N–H stretches of trifluoroacetamide with 4 quanta

In trifluoroacetamide (SMILES NC(=O)C(F)(F)F), take 2 N–H bonds that share their N atom, and no other motion. With Δrᵢ a bond's extension and Morse parameters a = 2.11 Å⁻¹, let xᵢ = aᵢΔrᵢ ∈ ℝ, pᵢ = −i∂/∂xᵢ and yᵢ = 1 − exp(−xᵢ). Masses, angles and B3LYP/def2-SVP force constants, rounded, give in cm⁻¹

H = 79.8(p₁² + p₂²) − 5.32p₁p₂ + 42300y₁² + 41900y₂² − 500y₁y₂.

With eigenvalues E₀ ≤ E₁ ≤ … counted by multiplicity, enclose the cluster E₁₀ to E₁₄, in which the bonds share 4 quanta. All claims are about this model, not about experiment.

Bounds, including derived ones and the highest Ritz value, are rounded outwards (lower ones down, upper ones up), and the fraction paid for each cross term is rounded up. Percentages come from the printed numbers.

Uncoupled, the Morse levels are 3674.529(v + ½) − 79.8(v + ½)² for bond 1 and 3657.114(v + ½) − 79.8(v + ½)² for bond 2. In products of those states the cluster's diagonal energies are 16725.9 for |40⟩; 17184.4 for |31⟩; 17325.7 for |22⟩; 17149.6 for |13⟩; 16656.2 for |04⟩. Moving one quantum gives elements such as ⟨40|H|31⟩ = −120.3, ⟨31|H|22⟩ = −147.9 and ⟨13|H|04⟩ = −120.2; for harmonic bonds 1 and 2 with a single quantum it would be −2.66·22.97 − 250/22.97 = −72.0, where 22.97 is the geometric mean of √(42300/79.8) and √(41900/79.8). The eigenvalues of this block are the usual local-mode estimate, and are not bounds.

To count levels, pay for each cross term out of its two squares (2|ab| ≤ a² + b²). That leaves 0.966 of the pᵢ² terms and 0.994 of the yᵢ² terms, so H is at least a sum of Morse oscillators with levels 3600.670(v + ½) − 77.0868(v + ½)² for bond 1 and 3583.606(v + ½) − 77.0868(v + ½)² for bond 2. It gives E₁₀ ≥ 16346.2, which is 278 too low. But it has just 15 states with at most 4 quanta, and the lowest of the others, |05⟩, proves E₁₅ ≥ 19159.

That is 1685 above the highest Ritz value in those 15 products, 17473.91, so Temple's inequality, with that Ritz vector's variance, gives E₁₄ ≥ 17463.50. For the other levels it would divide by spacings inside the cluster. Lehmann's method needs only the outer gap: if (H − λ)(H − 19159) is negative on a j-dimensional space, then E_(15−j) > λ. The table gives the distance between Lehmann's and Ritz's bounds before rounding (but with their floating-point margins), for three levels and for the widest in the cluster, which is also given relative to the cluster's spread of 846.

quanta in the basis | functions | E₀ | E₁₀ | E₁₄ | widest | widest/spread | time
≤ 4 | 15 | 9.5×10⁻⁵ | 4.6 | 10 | 12 | 1.4% | 20 ms
≤ 6 | 28 | 1.8×10⁻⁶ | 0.91 | 0.51 | 2.0 | 0.24% | 30 ms
≤ 8 | 45 | 5.3×10⁻⁷ | 0.029 | 0.015 | 0.050 | 0.0059% | 30 ms
≤ 10 | 66 | 6.1×10⁻⁷ | 0.0015 | 0.00065 | 0.0018 | 0.00021% | 40 ms

The best enclosures are 3625.34871 ≤ E₀ ≤ 3625.34872 and the following. The last column is the Ritz state's weight on products with all quanta in one bond, uncertified.

level | enclosure | block's eigenvalue | which is | weight
E₁₀ | [16624.3862, 16624.3878] | 16625.73 | too high | 0.94
E₁₁ | [16691.7609, 16691.7626] | 16693.15 | too high | 0.93
E₁₂ | [17043.4116, 17043.4135] | 17045.95 | too high | 0.08
E₁₃ | [17201.8682, 17201.8697] | 17204.52 | too high | 0.05
E₁₄ | [17470.5002, 17470.5010] | 17472.54 | too high | 0.01

The same calculation encloses the lower clusters. The lowest 2 levels of a cluster span [135.74, 135.75] with 1 quantum, [83.288, 83.289] with 2, [56.038, 56.040] with 3 and [67.373, 67.377] with 4.

Gaps and ratios use the printed bounds unless stated. Intermediate decimals and uncertified values are each rounded from full precision.